Barta bounds for the 5fφ level of SiF²²⁺ at R = 2

An electron in ℝ³ has H = −½Δ − 14/r_A − 9/r_B in atomic units, with A and B fixed 2 apart. With ξ = (r_A+r_B)/2 and η = (r_B−r_A)/2, 5fφ is ρ³e^(3iφ)f(ξ)g(η), in cylindrical ρ and φ, where f has one node and g has no node. We enclose its energy E without any integral.

Bounds are rounded outwards (lower ones down, upper ones up). Gaps come from the printed bounds.

For E = −(1/2)p², 2r_Ar_B(H−E) acts on fg as the sum of
X = −(ξ²−1)∂² − 8ξ∂ + p²(ξ²−1) − 46ξ and Y = −(1−η²)∂² + 8η∂ + p²(1−η²) − 10η.
X's second eigenvalue α and Y's lowest β grow with p and cancel at 5fφ, so α + β ≥ 0 at some p proves E ≥ −(1/2)p². Barta's inequality, applied between the nodes, keeps them within the ranges of Xf/f and Yg/g for trial functions with the right numbers of nodes. These ratios have poles unless Xf and Yg vanish at the nodes.

From below, take p = 3.82, t = (ξ−1)/(ξ+1) in [0,1), and f = (ξ+1)^(2.03) e^(−3.82ξ)h(t). Then Xf/f has the term (7.64×6.03 − 46)ξ ≥ 0.0692, and the rest is −23.6292 − 10.2109t − [t(1−t)²h″ + (4 − 13.22t − 6.06t²)h′]/h. Put h = (t−0.273)exp(∫v dt) with v = ℓ + (t−0.273)(−0.04), where ℓ ≈ 0.2104 has the least degree that makes Xf vanish at 0.273. That makes the rest
−9.8623 − 0.2679t + 0.2671t² − 0.2084t³ + 0.0209t⁴ − 0.0016t⁵,
which runs from −9.8623 at t = 0 to −10.0522 at 1. Adding the ξ term's 0.0692, α ≥ −9.984.
Put g = exp(∫v dη) with v = 1.47 + 1.47η. Then Yg/g = 14.5924 − 10η − 14.5924η² − (1−η²)(3.6309 + 4.3218η + 2.1609η²) + 8η(1.47 + 1.47η)
= 10.9615 − 2.5618η − 1.3624η² + 4.3218η³ + 2.1609η⁴,
whose turning and end values are 10.0000 at η = −1, 11.5471 at −0.39, 10.0104 at 0.48 and 13.5200 at 1. So β ≥ 10.000, α + β ≥ 0.016, and E ≥ −(1/2)(3.82)² ≥ −7.297. Here and below, coefficients are shown rounded, but each step and value uses the exact ones.

From above, take p = 3.78, and f = (ξ+1)^(2.08) e^(−3.78ξ)h(t). Then Xf/f has the term (7.56×6.08 − 46)ξ ≤ −0.0352, and the rest is −24.0448 − 10.5664t − [t(1−t)²h″ + (4 − 12.96t − 6.16t²)h′]/h. Put h = (t−0.277)exp(∫v dt) with v = ℓ + (t−0.277)(−0.05), where ℓ ≈ 0.2161 has the least degree that makes Xf vanish at 0.277. That makes the rest
−10.5240 − 0.3850t + 0.1649t² − 0.2593t³ + 0.0280t⁴ − 0.0025t⁵,
which runs from −10.5240 at t = 0 to −10.9780 at 1. Adding the ξ term's −0.0352, α ≤ −10.559.
Put g = exp(∫v dη) with v = 1.87 + 0.69η. Then Yg/g = 14.2884 − 10η − 14.2884η² − (1−η²)(4.1869 + 2.5806η + 0.4761η²) + 8η(1.87 + 0.69η)
= 10.1015 + 2.3794η − 5.0576η² + 2.5806η³ + 0.4761η⁴,
whose turning and end values are 0.5600 at η = −1, 10.4346 at 0.32, 10.2802 at 0.76 and 10.4800 at 1. So β ≤ 10.480, α + β ≤ −0.079, and E ≤ −(1/2)(3.78)² ≤ −7.144.

At p = 3.82, α's floor −9.984 becomes −19.05 with the node 0.273 at 0.263, −12.59 with the node 0.273 at 0.283 and −9.88 without the coefficient −0.04. At p = 3.82, β's floor 10.000 becomes 1.76 without the coefficient 1.47 and −1.76 without the coefficient 1.47. A floor can rise here because the certificate's numbers were rounded. Without (ξ+1)^(2.03), Xf/f would fall like −15.44ξ and give no bound.

Tuning p, the nodes and the polynomials in the two exponents, of the listed degrees in t and η, gives these bounds on E. It starts from a fit to the finite-difference results below. The slack is how far the floors lie under α and β at the true p.
degrees | lower | upper | gap/(−E) | slack under α, β | time
1, 0 | −11.7 | −6.4 | 74% | 0.02, 20 | 60 ms
1, 1 | −9.19 | −7.08 | 29% | 0.02, 10 | 0.1 s
2, 2 | −7.267 | −7.177 | 1.2% | 0.003, 0.5 | 0.1 s
2, 3 | −7.2090 | −7.2016 | 0.10% | 0.003, 0.04 | 80 ms
3, 4 | −7.2041 | −7.2021 | 0.028% | 1×10⁻⁵, 0.003 | 0.1 s
4, 6 | −7.203767 | −7.203693 | 0.0010% | 2×10⁻⁶, 0.0003 | 0.1 s
5, 8 | −7.203729 | −7.203716 | 0.00018% | <10⁻⁶, 5×10⁻⁵ | 0.2 s

Finite differences, uncertified, give E ≈ −7.20372 and α = −β ≈ −10.34, with f vanishing at t ≈ 0.276. At degree 2, the best Yg/g touches its floor at −1.00 (weight 0.06) and 0.48 (weight 0.94), the weights being the Lagrange multipliers of the search for the highest floor. As a distribution these have ⟨η⟩ = 0.39 and ⟨η²⟩ = 0.28, against the true 0.38 and 0.23.